Casimir bounds for a Heisenberg magnet in a field on an infinite decorated chain of three sites per cell

Site i has spin sᵢ and spin vector Sᵢ (ħ = 1). H is the sum of h over all shifts of the site numbers by multiples of 3. Enclose the ground-state energy per cell, e₀, for
  (a) h = 2S₁·S₃ + 2S₂·S₃ + S₂·S₄ + 2S₃·S₄ + 2S₃·S₅ + 3S₃·S₆ − 15(S₁ᶻ + S₂ᶻ + S₃ᶻ), with spin 1/2 on sites 1 and 2; 3/2 on site 3
  (b) h = 2S₁·S₃ + 2S₂·S₃ + 3S₂·S₄ + 3S₃·S₄ + S₃·S₅ + S₃·S₆ − 6(S₁ᶻ + S₂ᶻ + S₃ᶻ), with all spins 1/2

Bounds are rounded outwards (lower ones down, upper ones up). Percentages come from the rounded numbers as printed.

(a) Giving each term its own lowest eigenvalue, e₀ ≥ −119/2. Larger blocks can do better, and the addition of angular momenta solves some of them. Translates of a term count as the same term.

If the spins of two groups of sites add up to p ≥ q, the scalar product of their spin vectors is at least −q(p + 1). Two groups of sites whose spins add up to p and q have, at total spin S, a scalar product of at least [S(S+1) − p(p+1) − q(q+1)]/2. When a block's field μ equals one of its allowed values of S, S(S+1)/2 − μS is least there. Allowing single bonds to take shares of the field, write h as the sum of the left sides in
  10(−S₁ᶻ) ≥ −5
  9(−S₂ᶻ) ≥ −9/2
  S₄·S₂ − (S₂ + S₄)ᶻ ≥ (2 − 2·(3/4))/2 − 1 = −3/4
  2S₄·S₃ ≥ −2·(1/2)·(5/2) = −5/2
  2[S₁·S₃ − 2(S₁ + S₃)ᶻ] ≥ 2[(6 − 3/4 − 15/4)/2 − 4] = −13/2
  (3/2)S₅·S₃ ≥ −(3/2)·(1/2)·(5/2) = −15/8
  (1/2)[S₅·S₃ − 2(S₃ + S₅)ᶻ] ≥ (1/2)[(6 − 3/4 − 15/4)/2 − 4] = −13/8
  2[S₂·S₃ − 2(S₂ + S₃)ᶻ] ≥ −13/2
  3[S₆·S₃ − (S₃ + S₆)ᶻ] ≥ 3[(2 − 2·(15/4))/2 − 1] = −45/4
The shared terms add up: −10 − 1 − 2·2 = −15 for S₁ᶻ; −9 − 1 − (1/2)·2 − 2·2 = −15 for S₂ᶻ; −2·2 − (1/2)·2 − 2·2 − 3·2 = −15 for S₃ᶻ; 3/2 + 1/2 = 2 for S₃·S₅. So e₀ ≥ −81/2 = −40.5.

Allowing stars (a site with some of its neighbours), write h as the sum of the left sides in
  S₄·S₂ − (S₂ + S₄)ᶻ ≥ −3/4
  2[S₆·S₃ − (S₃ + S₆)ᶻ] ≥ 2[(2 − 2·(15/4))/2 − 1] = −15/2
  S₆·S₃ − 2(S₃ + S₆)ᶻ ≥ (6 − 2·(15/4))/2 − 4 = −19/4
  2[S₃·(S₁ + S₂ + S₄ + S₅) − (7/2)(S₁ + S₂ + S₃ + S₄ + S₅)ᶻ] ≥ 2[(63/4 − 15/4 − 6)/2 − 49/4] = −37/2
Here −1 − 2·7 = −15 for S₁ᶻ, S₂ᶻ; 2 + 1 = 3 for S₃·S₆; −2·2 − 1·4 − 2·(7/2) = −15 for S₃ᶻ. So e₀ ≥ −63/2 = −31.5.

Over all pairs of a group with total spin S, Σ Sᵢ·Sⱼ = [S(S+1) − Σ sᵢ(sᵢ+1)]/2. Allowing fully connected groups, write h as the sum of the left sides in
  (61/8)(−S₁ᶻ) ≥ −61/16
  (27/4)(−S₂ᶻ) ≥ −27/8
  S₄·S₂ − (S₂ + S₄)ᶻ ≥ −3/4
  (1/2)[S₃·(S₁ + S₂ + S₄ + S₅) − (7/2)(S₁ + S₂ + S₃ + S₄ + S₅)ᶻ] ≥ (1/2)[(63/4 − 15/4 − 6)/2 − 49/4] = −37/8
  (7/8)[S₃·S₄ + S₃·S₆ + S₄·S₆ − (3/2)(S₃ + S₄ + S₆)ᶻ] ≥ (7/8)[(15/4 − 2·(15/4) − 3/4)/2 − 9/4] = −63/16
  (5/8)[S₃·S₄ + S₃·S₆ + S₄·S₆ − (5/2)(S₃ + S₄ + S₆)ᶻ] ≥ (5/8)[(35/4 − 2·(15/4) − 3/4)/2 − 25/4] = −15/4
  (3/2)[S₃·S₅ + S₃·S₆ + S₅·S₆ − (5/2)(S₃ + S₅ + S₆)ᶻ] ≥ (3/2)[(35/4 − 2·(15/4) − 3/4)/2 − 25/4] = −9
Here −61/8 − 1 − (1/2)·7 − (7/8)·(3/2) − (5/8)·(5/2) = −15 for S₁ᶻ; −27/4 − 1 − (1/2)·7 − (3/2)·(5/2) = −15 for S₂ᶻ; 1/2 + 7/8 + 5/8 = 2 for S₁·S₃, S₃·S₄; 1/2 + 3/2 = 2 for S₂·S₃, S₃·S₅; −(1/2)·(7/2) − (7/8)·3 − (5/8)·5 − (3/2)·5 = −15 for S₃ᶻ; 7/8 + 5/8 + 3/2 = 3 for S₃·S₆. So e₀ ≥ −117/4 = −29.25. Allowing bipartite blocks (two groups with every bond between them) gains nothing.

For an upper bound, take the state, repeated every six sites, with
  S₆ and S₉ coupled to spin 2 up, with scalar product −3/4 and ⟨S₆ᶻ⟩ = ⟨S₉ᶻ⟩ = 1
  S₂ᶻ = S₄ᶻ = S₅ᶻ = S₇ᶻ = 1/2
The moments follow from a rule: if spins p and q are coupled to total spin S with Sᶻ = S, the first has the mean z component [S(S+1) + p(p+1) − q(q+1)]/(2S + 2). A bond between separate factors of the state gives ⟨Sᵢᶻ⟩⟨Sⱼᶻ⟩. Two cells give e₀ ≤ [2·(1/2) + 2·(1/2) + (1/2)·(1/2) + 2·(1/2) + 2·(1/2) + 3 + 2·(1/2) + 2·(1/2) + 1/4 + 2·(1/2) + 2·(1/2) + 3·(−3/4) − 15·4]/2 = −203/8 = −25.375.

Hence −29.25 ≤ e₀ ≤ −25.375, a gap of 15% of the trial energy's depth below the spectrum's mean (at 0). A ring of 9 sites gives −25.527 (uncertified).

(b) Term by term, e₀ ≥ −18.

Allowing single bonds to take shares of the field, write h as the sum of the left sides in
  3[S₄·S₂ − (S₂ + S₄)ᶻ] ≥ 3[(2 − 2·(3/4))/2 − 1] = −9/4
  3[S₄·S₃ − (S₃ + S₄)ᶻ] ≥ −9/4
  2S₁·S₃ ≥ −2·(1/2)·(3/2) = −3/2
  S₅·S₃ − (S₃ + S₅)ᶻ ≥ −3/4
  2[S₂·S₃ − (S₂ + S₃)ᶻ] ≥ 2[(2 − 2·(3/4))/2 − 1] = −3/2
  S₆·S₃ ≥ −(1/2)·(3/2) = −3/4
Here −3 − 3 = −6 for S₁ᶻ; −3 − 1 − 2 = −6 for S₂ᶻ, S₃ᶻ. So e₀ ≥ −9.

Allowing stars, write h as the sum of the left sides in
  (8/3)[S₄·S₂ − (S₂ + S₄)ᶻ] ≥ (8/3)[(2 − 2·(3/4))/2 − 1] = −2
  (13/6)[S₄·S₃ − (S₃ + S₄)ᶻ] ≥ (13/6)[(2 − 2·(3/4))/2 − 1] = −13/8
  (7/6)[S₁·S₃ − (S₁ + S₃)ᶻ] ≥ (7/6)[(2 − 2·(3/4))/2 − 1] = −7/8
  (1/2)[S₅·S₃ − (S₃ + S₅)ᶻ] ≥ (1/2)[(2 − 2·(3/4))/2 − 1] = −3/8
  (3/2)[S₂·S₃ − (S₂ + S₃)ᶻ] ≥ (3/2)[(2 − 2·(3/4))/2 − 1] = −9/8
  (1/3)S₄·(S₂ + S₃ + S₆) ≥ −(1/3)·(1/2)·(5/2) = −5/12
  (4/9)[S₃·(S₂ + S₅) − (3/2)(S₂ + S₃ + S₅)ᶻ] ≥ (4/9)[(15/4 − 3/4 − 2)/2 − 9/4] = −7/9
  (4/9)S₆·(S₃ + S₄ + S₇ + S₉) ≥ −(4/9)·(1/2)·3 = −2/3
  (1/18)S₆·(S₃ + S₄ + S₅ + S₇ + S₈ + S₉) ≥ −(1/18)·(1/2)·4 = −1/9
Here 8/3 + 1/3 = 3 for S₂·S₄; −8/3 − 13/6 − 7/6 = −6 for S₁ᶻ; −8/3 − 1/2 − 3/2 − (4/9)·3 = −6 for S₂ᶻ; 13/6 + 1/3 + 4/9 + 1/18 = 3 for S₃·S₄; −13/6 − 7/6 − 1/2 − 3/2 − (4/9)·(3/2) = −6 for S₃ᶻ; 7/6 + 1/3 + 4/9 + 1/18 = 2 for S₁·S₃; 1/2 + 4/9 + 1/18 = 1 for S₃·S₅; 3/2 + 4/9 + 1/18 = 2 for S₂·S₃; (4/9)·2 + (1/18)·2 = 1 for S₃·S₆. So e₀ ≥ −287/36 ≥ −7.9723.

Allowing fully connected groups, write h as the sum of the left sides in
  (1/2)(−S₂ᶻ) ≥ −1/4
  (5/6)[S₄·S₂ − (S₂ + S₄)ᶻ] ≥ (5/6)[(2 − 2·(3/4))/2 − 1] = −5/8
  (1/6)[S₅·S₃ − (S₃ + S₅)ᶻ] ≥ (1/6)[(2 − 2·(3/4))/2 − 1] = −1/8
  (1/6)[S₄·(S₂ + S₆) − (3/2)(S₂ + S₄ + S₆)ᶻ] ≥ (1/6)[(15/4 − 3/4 − 2)/2 − 9/4] = −7/24
  (5/6)[S₃·(S₁ + S₅) − (3/2)(S₁ + S₃ + S₅)ᶻ] ≥ (5/6)[(15/4 − 3/4 − 2)/2 − 9/4] = −35/24
  2[S₂·S₃ + S₂·S₄ + S₃·S₄ − (3/2)(S₂ + S₃ + S₄)ᶻ] ≥ 2[(15/4 − 3·(3/4))/2 − 9/4] = −3
  (5/9)[S₃·S₄ + S₃·S₆ + S₄·S₆] ≥ (5/9)(3/4 − 3·(3/4))/2 = −5/12
  (4/9)[S₃·S₄ + S₃·S₆ + S₄·S₆ − (3/2)(S₃ + S₄ + S₆)ᶻ] ≥ (4/9)[(15/4 − 3·(3/4))/2 − 9/4] = −2/3
Here −1/2 − 5/6 − 1/6 − (1/6)·(3/2) − (5/6)·(3/2) − 2·(3/2) = −6 for S₂ᶻ; 5/6 + 1/6 + 2 = 3 for S₂·S₄; −5/6 − (1/6)·(3/2) − (5/6)·(3/2) − 2·(3/2) − (4/9)·(3/2) = −6 for S₁ᶻ; 1/6 + 5/6 = 1 for S₃·S₅; −1/6 − (1/6)·(3/2) − (5/6)·(3/2) − 2·(3/2) − (4/9)·3 = −6 for S₃ᶻ; 1/6 + 5/6 + 5/9 + 4/9 = 2 for S₁·S₃; 2 + 5/9 + 4/9 = 3 for S₃·S₄; 5/9 + 4/9 = 1 for S₃·S₆. So e₀ ≥ −41/6 ≥ −6.8334. Allowing bipartite blocks gains nothing.

For an upper bound, take the state, repeated every six sites, with
  S₄ + S₇ (spin 1) and S₆ coupled to spin 1/2 up, with scalar product −1 and ⟨S₄ᶻ⟩ = ⟨S₇ᶻ⟩ = 1/3, ⟨S₆ᶻ⟩ = −1/6
  S₂ᶻ = S₃ᶻ = S₅ᶻ = 1/2
In a group of sites at its largest spin p, Sᵢ acts as sᵢ/p times the group's spin, and an inner bond gives sᵢsⱼ. Two cells give e₀ ≤ [2·(1/3)·(1/2) + 2·(1/2)·(1/2) + 3·(1/2)·(1/3) + 3·(1/2)·(1/3) + (1/2)·(1/2) + (1/2)·(−1/6) + 2·(−1/2) + 2·(1/2)·(−1/6) + 3·(1/2)·(1/3) + 3·(−1/2) + (−1/6)·(1/2) + (−1/6)·(1/2) − 6·2]/2 = −37/6 ≤ −6.1666.

Hence −6.8334 ≤ e₀ ≤ −6.1666, a gap of 11% of the trial energy's depth below the spectrum's mean (at 0). A ring of 12 sites gives −6.264.